Bounds on the pair-binding energy of a 12-site piece of the square lattice in the attractive Hubbard model

The sites, with one orbital each, lie on a square grid:

 1   2   3   4   5
 6   7       8   9  10
                11  12

The 14 nearest-neighbour bonds are 1–2–3–4–5, 6–7, 8–9–10, 11–12, 1–6, 2–7, 4–8, 5–9, 9–11 and 10–12. The Hamiltonian is H = −t Σ hᵢⱼ + U Σ nᵢ↑nᵢ↓, where hᵢⱼ = Σσ (c†ᵢσ cⱼσ + h.c.) hops along a bond. Here t = 1 and U = −8, so energies are in units of t.

E(N) is the lowest energy of this finite lattice model with N electrons and any spin. We bound Δ = E(12) + E(10) − 2E(11).

Bounds are rounded outwards (lower ones down, upper ones up). Differences and percentages come from the printed numbers.

The one-electron levels are ±2.5122, ±2.1587, ±1.5750, ±0.7405 and 0 (four times), so 11 free electrons leave an open shell, with three in the four orbitals at 0.

energy | N = 10 | N = 11 | N = 12 | second difference
free electrons | −13.9728 | −13.9728 | −13.9728 | 0.0000
least interaction energy | −40 | −40 | −48 | −8
best determinant found (upper bounds) | −43.374 | −44.469 | −51.146 | −5.582
Lanczos vector (upper bounds) | −44.198 | −45.783 | −52.198 | −4.830

The Lanczos vectors have spins 0, 1/2 and 0. To prove Δ < 0, a lower bound on E(11) must exceed the mean of its neighbours' upper bounds, −48.198. For each N we minimize ⟨H⟩ over moments for which ⟨A†B⟩ is a positive semidefinite matrix and ⟨A†(Σnᵢ − N)⟩ = 0, averaging over the eight permutations of the sites that preserve H, and verify the dual solution in interval arithmetic. For N = 11 every multiplet has a member with total Sᶻ = ½, so that is fixed too. Rung 0 draws A and B from 1, cᵢσ, nᵢ, nᵢ↑nᵢ↓, cᵢ↑cᵢ↓ and the spins Sᵢ, and each later rung adds a family, all together with adjoints, spin-rotated images and i ↔ j.

rung | added | most moments | seconds | E(10) ≥ | E(11) ≥ | E(12) ≥ | Δ ≥ | Δ ≤
0 | – | 525 | 0.5 | −53.973 | −53.973 | −61.973 | −24.380 | 11.550
1 | nᵢ↓cᵢ↑ on the 12 sites | 753 | 0.7 | −45.361 | −48.043 | −53.665 | −7.460 | −0.310
2 | c†ⱼ↓cᵢ↑cᵢ↓ on the 14 bonds | 1499 | 6.0 | −45.185 | −47.626 | −53.438 | −7.057 | −1.144
3 | nᵢcⱼ↑ on the 14 bonds | 2645 | 12 | −44.477 | −46.766 | −52.545 | −5.456 | −2.864
4 | c†ₖ↓cᵢ↑cᵢ↓ on the 15 pairs i, k two bonds apart | 4237 | 25 | −44.373 | −46.603 | −52.440 | −5.247 | −3.190

Rung 1 is the first to prove Δ < 0, so no chemical potential makes N = 11 the ground state. Moving one electron between two separate copies that hold 11 each lowers their total energy by 3.190 to 5.247. Rung 3 shows that the determinants' −5.582 is too low. The last brackets on the three energies are 0.175, 0.820 and 0.242 wide, which makes that on Δ 2.057 wide, or 43% of the trial states' |Δ|.

Rung 3 gives these bounds when it is told less about the sector. With only the mean number fixed, it admits an equal mixture of 10 and 12 electrons, so no list of operators could prove Δ < 0.

rung 3 with | E(10) ≥ | E(11) ≥ | E(12) ≥ | Δ ≥ | Δ ≤
no condition on Sᶻ | −44.477 | −48.531 | −52.545 | −5.456 | 0.666
only ⟨Σnᵢ⟩ = N | −44.481 | −48.533 | −52.547 | −5.462 | 0.670

These are some of the last rung's uncertified moments, with the symmetry-averaged trial states' in brackets.

moment | N = 10 | N = 11 | N = 12
⟨n₁⟩ | 0.653 (0.603) | 0.866 (1.122) | 1.000 (1.000)
⟨n₂⟩ | 1.123 (1.305) | 0.982 (0.923) | 1.000 (1.000)
⟨n₃⟩ | 0.736 (0.432) | 0.965 (1.047) | 1.000 (1.000)
⟨n₄⟩ | 1.175 (1.399) | 0.990 (1.072) | 1.000 (1.000)
⟨n₅⟩ | 0.495 (0.366) | 0.830 (0.423) | 1.000 (1.000)
⟨n₆⟩ | 1.125 (1.252) | 0.974 (0.904) | 1.000 (1.000)
⟨n₉⟩ | 1.206 (1.388) | 0.997 (1.131) | 1.000 (1.000)
Σ⟨nᵢ↑nᵢ↓⟩ | 4.540 (4.565) | 4.662 (4.638) | 5.538 (5.565)

Around other electron numbers, rung 2 gives:

N | E(N) ≥ | E(N) ≤ | Δ ≥ | trial Δ | Δ ≤
7 | −30.866 | −29.298 | – | – | –
8 | −36.658 | −35.803 | 1.368 | 4.627 | 6.337
9 | −39.372 | −37.681 | −6.481 | −4.639 | −1.257
10 | −45.185 | −44.198 | 1.398 | 4.932 | 6.906
11 | −47.626 | −45.783 | −7.057 | −4.830 | −1.144
12 | −53.438 | −52.198 | 1.144 | 4.830 | 7.310
13 | −55.626 | −53.783 | −7.057 | −4.830 | −1.144
14 | −61.185 | −60.198 | 1.398 | 4.932 | 6.906
15 | −63.372 | −61.681 | – | – | –